Two-electron density-matrix bounds for HSiPH with Si–P at 3 Å, (9e, 8o)

The model geometry is planar Cs, with these bond lengths in Å: Si–P 2.07; Si–H1 1.51; P–H2 1.43. Angles: H1–Si–P 118°, H2–P–Si 95°. Dihedral: H1–Si–P–H2 180°. From there Si–P is set to 3 Å, the pieces moving rigidly. H is the Coulomb Hamiltonian of 9 electrons in the 8 natural orbitals of a ²A′ CASSCF/cc-pVDZ solution, with 11 inner orbitals (9 a′, 2 a″) kept full. This finite model is defined by its integrals in double precision, and its lower bounds say nothing about the continuum.

Orbitals (Cs labels; main atomic weights):
1 (a′): P 3s
2 (a′): σ(P–H2); P 3p 55%, H2 1s 42%
3 (a′): σ(Si–P); Si 3s 47%, Si 3p 25%
4 (a″): π(Si–P); P 3p 61%, Si 3p 39%
5 (a′): nonbonding; P 3p 50%, Si 3p 35%
6 (a″): π*(Si–P); Si 3p 60%, P 3p 40%
7 (a′): σ*(Si–P); Si 3p 65%, P 3p 29%
8 (a′): σ*(P–H2); H2 1s 47%, P 3p 42%

The determinant Φ with occupations |22221000⟩ and unpaired spins up lies at −630.6293 hartree. E is H's lowest doublet eigenvalue, in millihartree (mEh) from there, and −E will be called the correlation energy. How closely does each positivity condition bound E, and what does it forbid?

Energy bounds are rounded outwards (lower ones down, upper ones up). The gaps and percentages that follow come from the printed numbers, and are rounded down where marked ≥.

⟨H⟩ is linear in the one- and two-electron density matrices (the moments), so its minimum under conditions that every state obeys is a lower bound, here certified in interval arithmetic. The minimizing moments are called the optimum. With annihilators a, occupations n = a†a and their total N, ⟨B†B⟩ ≥ 0 for any linear combination B of monomials aa (D), a†a† (Q) or a†a (G). For aaa (T1) or a†aa (T2), the three-electron terms cancel in ⟨B†B + BB†⟩ ≥ 0. With S_z = S = 1/2, the sum rules are ⟨X(N↑ − 5)⟩ = ⟨X(N↓ − 4)⟩ = ⟨XS₊⟩ = 0 for X = 1 or a†a. They fix 10 ↑↑, 20 ↑↓ and 6 ↓↓ electron pairs, and 3, 12 and 6 hole pairs. The 1,596 distinct moments fill blocks of these sizes.
operators | A′ | A″
D, Q, ΔS_z = 0 | 40 | 24
D, Q, ΔS_z = ±1 | 16 | 12
G, ΔS_z = 0 | 80 | 48
G, ΔS_z = ±1 | 40 | 24
T1, ΔS_z = ±1/2 | 120 | 104
T1, ΔS_z = ±3/2 | 26 | 30
T2, ΔS_z = ±1/2 | 408 | 328
T2, ΔS_z = ±3/2 | 120 | 104

H couples Φ by V = 109 mEh to a function with occupations |22201200⟩ that lies Δ = 141 above it, so those two alone reach about Δ/2 − √(V² + Δ²/4) = −59. Full CI (1,204 ²A′ functions) gives a state Ψ with the leading weights |22221000⟩ 0.705, |22201200⟩ 0.152, |22121010⟩ 0.026, |22112100⟩ 0.023, |22210110⟩ 0.017, |22101210⟩ 0.015 and occupations 1.990, 1.971, 1.885, 1.578, 1.005, 0.425, 0.115, 0.031. Another doublet lies only about 4.5 mEh higher, so an optimum may resemble a mixture of states more than Ψ. Ψ proves E ≤ −125.539 and is numerically exact, so a lower bound's gap to that is its own slack. Among cheaper upper bounds, CISD (148 functions) gives −105.9, CISDT (504 functions) gives −116.7 and CISDTQ (936 functions) gives −124.84, with excitations counted by orbital occupations.

In the ladder, Pauli caps each spin orbital at one electron. An eigenvalue is the least value of a condition's mean square over B with coefficients of norm 1, and the last column has those below −10⁻⁵ of the next two conditions, at each optimum.
conditions | E ≥ | gap | gap over −E | seconds | eigenvalues
D | −4319 | 4193.461 | 3340% | 1.9 | Q −3.5, G −16
D+Pauli | −2912 | 2786.461 | 2220% | 1.7 | Q −1.0, G −6.3
DQ | −857 | 731.461 | 583% | 1.6 | G −1.9, T1 −0.50
DG | −172.2 | 46.661 | 37% | 2.2 | Q −0.14, T1 −0.13
DQG | −147.9 | 22.361 | 18% | 2.4 | T1 −0.038, T2 −0.041
DQG+T1 | −134.78 | 9.241 | 7.4% | 4.3 | T2 −0.0094
DQG+T2 | −127.59 | 2.051 | 1.6% | 28 | T1 −0.0060
DQG+T1+T2 | −127.274 | 1.735 | 1.4% | 30 | –

D alone lets orbital 3 [σ(Si–P)] hold 3.78 electrons, and Pauli closes 34% of the D gap.

The D+Pauli optimum violates Q, for example on orbitals 1 [P 3s] and 2 [σ(P–H2)]. For B = a†₁↑a†₂↑, B†B = (1−n₁↑)(1−n₂↑) = 1 − n₁↑ − n₂↑ + n₁↑n₂↑ has the rounded mean 0.000 in Ψ, but −0.824 in that optimum. In all, Q closes 74% of the D+Pauli gap. Imposing this inequality alone gives E ≥ −2889, or 1.1% of the gain from Q. All of Q on these 2 orbitals gives E ≥ −2599, or 15% of that gain.

The DQ optimum violates G, for example on orbitals 4 [π(Si–P)] and 6 [π*(Si–P)]. Take B₁ = a†₄↑a₆↑ and B₂ = a†₆↓a₄↓.
rounded mean of | Ψ | DQ
B₁†B₁ = (1−n₄↑)n₆↑ = n₆↑ − n₄↑n₆↑ | 0.197 | 0.156
B₂†B₂ = n₄↓(1−n₆↓) = n₄↓ − n₄↓n₆↓ | 0.774 | −0.087
B₁†B₂ = a†₆↑a₄↑a†₆↓a₄↓ = a†₆↑a†₆↓a₄↓a₄↑ | −0.359 | −0.349
The last column's −0.087 for B₂ is already impossible, and the cross term makes it worse. For B = B₁ + B₂, ⟨B†B⟩ = 0.156 − 0.087 − 2×0.349 = −0.629, against 0.253 in Ψ. In all, G closes 97% of the DQ gap. Imposing this 2×2 block alone gains next to nothing. All of G on these 2 orbitals gives E ≥ −855, or 0.3% of the gain from G.

The DG optimum violates Q, for example on orbitals 3 [σ(Si–P)], 4 [π(Si–P)], 5 [nonbonding] and 6 [π*(Si–P)]. Take B₁ = a†₃↑a†₅↑ and B₂ = a†₄↑a†₆↑.
rounded mean of | Ψ | DG
B₁†B₁ = (1−n₃↑)(1−n₅↑) = 1 − n₃↑ − n₅↑ + n₃↑n₅↑ | 0.001 | 0.022
B₂†B₂ = (1−n₄↑)(1−n₆↑) = 1 − n₄↑ − n₆↑ + n₄↑n₆↑ | 0.005 | −0.004
B₁†B₂ = a₅↑a₃↑a†₄↑a†₆↑ = a†₄↑a†₆↑a₅↑a₃↑ | −0.001 | 0.019
The last column's −0.004 for B₂ is already impossible, and the cross term makes it worse. For B = B₁ − B₂, ⟨B†B⟩ = 0.022 − 0.004 − 2×0.019 = −0.020, against 0.008 in Ψ. In all, Q closes 52% of the DG gap. Imposing this 2×2 block alone gains next to nothing. All of Q on these 4 orbitals gives E ≥ −171.6, or 2.5% of the gain from Q.

The DQG optimum violates T1, for example on orbitals 3 [σ(Si–P)], 4 [π(Si–P)] and 6 [π*(Si–P)]. For B = a₆↑a₄↓a₃↓ (braces are anticommutators), {B†, B} = n₃↓n₄↓n₆↑ + (1−n₃↓)(1−n₄↓)(1−n₆↑) = 1 − n₃↓ − n₄↓ − n₆↑ + n₃↓n₄↓ + n₃↓n₆↑ + n₄↓n₆↑ has the mean 0.003 in Ψ, but −0.014 in that optimum. In all, T1 closes 59% of the DQG gap. Imposing this inequality alone gains next to nothing. All of T1 on these 3 orbitals gives E ≥ −147.6, or 2.3% of the gain from T1.

The DQG optimum violates T2, for example on orbitals 2 [σ(P–H2)] and 4 [π(Si–P)]. For B = a†₂↑a₄↓a₂↓, {B†, B} = (1−n₂↑)n₂↓n₄↓ + n₂↑(1−n₂↓)(1−n₄↓) = n₂↑ − n₂↑n₂↓ − n₂↑n₄↓ + n₂↓n₄↓ has the mean 0.001 in Ψ, but −0.007 in that optimum. In all, T2 closes 91% of the DQG gap. Imposing this inequality alone gains next to nothing. All of T2 on these 2 orbitals gains next to nothing.

The DQG+T1 optimum violates T2, for example on orbitals 6 [π*(Si–P)] and 8 [σ*(P–H2)]. For B = a†₈↓a₈↑a₆↑, {B†, B} = n₆↑n₈↑(1−n₈↓) + (1−n₆↑)(1−n₈↑)n₈↓ = n₈↓ + n₆↑n₈↑ − n₆↑n₈↓ − n₈↑n₈↓ has the mean 0.001 in Ψ, but −0.002 in that optimum. In all, T2 closes 81% of the DQG+T1 gap. Imposing this inequality alone gives E ≥ −134.76, or 0.3% of the gain from T2. All of T2 on these 2 orbitals gives E ≥ −134.76, or 0.3% of that gain.

The optima's moments, here and above, are uncertified. In this selection, n with no arrow counts both spins, and S is an orbital's spin.
rounded mean of | Ψ | DQG+T1+T2 | DQG+T1 | DQG | DQ
n₁ | 1.990 | 1.988 | 1.983 | 1.975 | 1.681
n₂ | 1.971 | 1.970 | 1.965 | 1.958 | 1.441
n₃ | 1.885 | 1.882 | 1.892 | 1.875 | 1.085
n₄ | 1.578 | 1.524 | 1.430 | 1.332 | 1.122
n₅ | 1.005 | 1.064 | 1.176 | 1.293 | 1.074
n₆ | 0.425 | 0.415 | 0.378 | 0.376 | 1.039
n₇ | 0.115 | 0.125 | 0.140 | 0.152 | 0.950
n₈ | 0.031 | 0.032 | 0.036 | 0.038 | 0.608
a†₆↑a†₆↓a₄↓a₄↑ | −0.359 | −0.330 | −0.267 | −0.231 | −0.349
a†₈↑a†₈↓a₂↓a₂↑ | −0.109 | −0.109 | −0.111 | −0.123 | −0.103
a†₇↑a†₇↓a₃↓a₃↑ | −0.105 | −0.104 | −0.103 | −0.136 | −0.067
S₃·S₄ | −0.025 | −0.024 | −0.019 | −0.018 | 0.112
S₃·S₅ | −0.023 | −0.025 | −0.023 | −0.024 | 0.036

So −127.274 ≤ E ≤ −125.539. CISD provably holds at least 105.9/147.9 ≥ 71.6% of the correlation energy by DQG, and 105.9/127.274 ≥ 83.2% by DQG+T1+T2.